Temple–Kato bounds from the top down for a quadratic-plus-quartic potential on the half-line

(a) A particle on the half-line x > 0, with ψ(0) = 0, has H = −d²/dx² + V with V = x⁴/10 + x²/4 (ħ²/2m = 1). E₀ < E₁ < … are its levels. Starting from a crude lower bound on E₂, enclose E₁ and then E₀.
(b) As in (a), with V = 2x⁴ + x²/4.

Bounds are rounded outwards (lower ones down, upper ones up), and energy variances are rounded up. Gaps and percentages come from the rounded numbers as printed.

(a) Writing ψ = xf(x) makes f a radial function in 3 dimensions, with ∇²f = f″ + 2f′/x and weight x².

The harmonic potential V₀ = x² has levels eₙ = 4n + 3. Since
  V − V₀ + 45/32 = x⁴/10 − 3x²/4 + 45/32 = (1/10)(x² − 15/4)² ≥ 0
min–max gives E₂ ≥ 11 − 45/32 = 307/32 > 19/2.

Write η for a state's mean energy and σ² for its variance. For χ = (x² − 5/3)φ with φ = e^(−x²/2), (H − 6)χ = (x⁶/10 − 11x⁴/12 + 9x²/4 − 1)φ. Averaging over the normalized φ², ⟨xⁿ⁺²⟩/⟨xⁿ⟩ = (n + 3)/2, so ⟨x²⟩ = 3/2, ⟨x⁴⟩ = 15/4, ⟨x⁶⟩ = 105/8, ⟨x⁸⟩ = 945/16, ⟨x¹⁰⟩ = 10395/32 and ⟨x¹²⟩ = 135135/64. Then
  ‖χ‖² = ⟨x⁴ − 10x²/3 + 25/9⟩ = 15/4 − 5 + 25/9 = 55/36
  (χ, (H − 6)χ) = ⟨x⁸/10 − 13x⁶/12 + 34x⁴/9 − 19x²/4 + 5/3⟩ = 189/32 − 455/32 + 85/6 − 57/8 + 5/3 = 19/48
  ‖(H − 6)χ‖² = ⟨x¹²/100 − 11x¹⁰/60 + 929x⁸/720 − 173x⁶/40 + 331x⁴/48 − 9x²/2 + 1⟩ = 27027/1280 − 7623/128 + 19509/256 − 3633/64 + 1655/64 − 27/4 + 1 = 711/640
so η₁ = 6 + (19/48)/(55/36) = 1377/220 and σ₁² = (711/640)/(55/36) − (57/220)² < 0.661. As (H − E₁)(H − 19/2) ≥ 0, E₁ ≥ 1377/220 − 0.661/(19/2 − 1377/220) > 6.055.

Now E₁ ≥ 6 serves in Temple's inequality for the lowest level. For f = φ = e^(−9x²/20), (H − 27/10)f = (x⁴/10 − 14x²/25)φ. Averaging over the normalized φ², ⟨xⁿ⁺²⟩/⟨xⁿ⟩ = 5(n + 3)/9, so ⟨x²⟩ = 5/3, ⟨x⁴⟩ = 125/27, ⟨x⁶⟩ = 4375/243 and ⟨x⁸⟩ = 21875/243. Then
  (f, (H − 27/10)f) = ⟨x⁴/10 − 14x²/25⟩ = 25/54 − 14/15 = −127/270
  ‖(H − 27/10)f‖² = ⟨x⁸/100 − 14x⁶/125 + 196x⁴/625⟩ = 875/972 − 490/243 + 196/135 = 1631/4860
so η = 27/10 − 127/270 = 301/135 and σ² = 1631/4860 − (127/270)² < 0.115. Thus E₀ ≥ 301/135 − 0.115/(6 − 301/135) > 2.199.

Since E₀ ≤ 301/135, also (H − 301/135)(H − E₁) ≥ 0, and χ gives Kato's E₁ ≤ 1377/220 + 0.661/(1377/220 − 301/135) < 6.424.

So 2.199 ≤ E₀ ≤ 2.230, a gap of 1.4% of the zero-point energy. Numerically (uncertified) E₀ ≈ 2.2169. On the same scale the lower bound misses it by 0.81%, and the upper by 0.59%. The interval 6.055 ≤ E₁ ≤ 6.424, around the numerical 6.2156, is 9.2% of the numerical spacing.

(b) The harmonic potential V₀ = 9x² has levels eₙ = 3(4n + 3). Since
  V − V₀ + 77/8 = 2x⁴ − 35x²/4 + 77/8 = 2(x² − 35/16)² + 7/128 ≥ 0
min–max gives E₂ ≥ 33 − 77/8 = 187/8.

For χ = (x² − 2/3)φ with φ = e^(−5x²/4), (H − 15)χ = (2x⁶ − 22x⁴/3 + 13x²/2 − 1)φ. Averaging over the normalized φ², ⟨xⁿ⁺²⟩/⟨xⁿ⟩ = (n + 3)/5, so ⟨x²⟩ = 3/5, ⟨x⁴⟩ = 3/5, ⟨x⁶⟩ = 21/25, ⟨x⁸⟩ = 189/125, ⟨x¹⁰⟩ = 2079/625 and ⟨x¹²⟩ = 27027/3125. Then
  ‖χ‖² = ⟨x⁴ − 4x²/3 + 4/9⟩ = 3/5 − 4/5 + 4/9 = 11/45
  (χ, (H − 15)χ) = ⟨2x⁸ − 26x⁶/3 + 205x⁴/18 − 16x²/3 + 2/3⟩ = 378/125 − 182/25 + 41/6 − 16/5 + 2/3 = 11/250
  ‖(H − 15)χ‖² = ⟨4x¹² − 88x¹⁰/3 + 718x⁸/9 − 298x⁶/3 + 683x⁴/12 − 13x² + 1⟩ = 108108/3125 − 60984/625 + 15078/125 − 2086/25 + 683/20 − 39/5 + 1 = 19427/12500
so η₁ = 15 + (11/250)/(11/45) = 759/50 and σ₁² = (19427/12500)/(11/45) − (9/50)² < 6.33. As (H − E₁)(H − 187/8) ≥ 0, E₁ ≥ 759/50 − 6.33/(187/8 − 759/50) > 14.4075.

Now E₁ ≥ 43/3 serves in Temple's inequality for the lowest level. For f = (1 + 2x²/3)φ with φ = e^(−3x²/2), (H − 5)f = (4x⁶/3 − 23x⁴/6 + 23x²/12)φ. Averaging over the normalized φ², ⟨xⁿ⁺²⟩/⟨xⁿ⟩ = (n + 3)/6, so ⟨x²⟩ = 1/2, ⟨x⁴⟩ = 5/12, ⟨x⁶⟩ = 35/72, ⟨x⁸⟩ = 35/48, ⟨x¹⁰⟩ = 385/288 and ⟨x¹²⟩ = 5005/1728. Then
  ‖f‖² = ⟨4x⁴/9 + 4x²/3 + 1⟩ = 5/27 + 2/3 + 1 = 50/27
  (f, (H − 5)f) = ⟨8x⁸/9 − 11x⁶/9 − 23x⁴/9 + 23x²/12⟩ = 35/54 − 385/648 − 115/108 + 23/24 = −17/324
  ‖(H − 5)f‖² = ⟨16x¹²/9 − 92x¹⁰/9 + 713x⁸/36 − 529x⁶/36 + 529x⁴/144⟩ = 5005/972 − 8855/648 + 24955/1728 − 18515/2592 + 2645/1728 = 2435/7776
so η = 5 + (−17/324)/(50/27) = 2983/600 and σ² = (2435/7776)/(50/27) − (17/600)² < 0.169. Thus E₀ ≥ 2983/600 − 0.169/(43/3 − 2983/600) > 4.9536.

Since E₀ ≤ 2983/600, also (H − 2983/600)(H − E₁) ≥ 0, and χ gives Kato's E₁ ≤ 759/50 + 6.33/(759/50 − 2983/600) < 15.8001.

So 4.9536 ≤ E₀ ≤ 4.9717, a gap of 0.36% of the zero-point energy. Numerically (uncertified) E₀ ≈ 4.96442. On the same scale the lower bound misses it by 0.22%, and the upper by 0.15%. The interval 14.4075 ≤ E₁ ≤ 15.8001, around the numerical 14.97912, is 14% of the numerical spacing.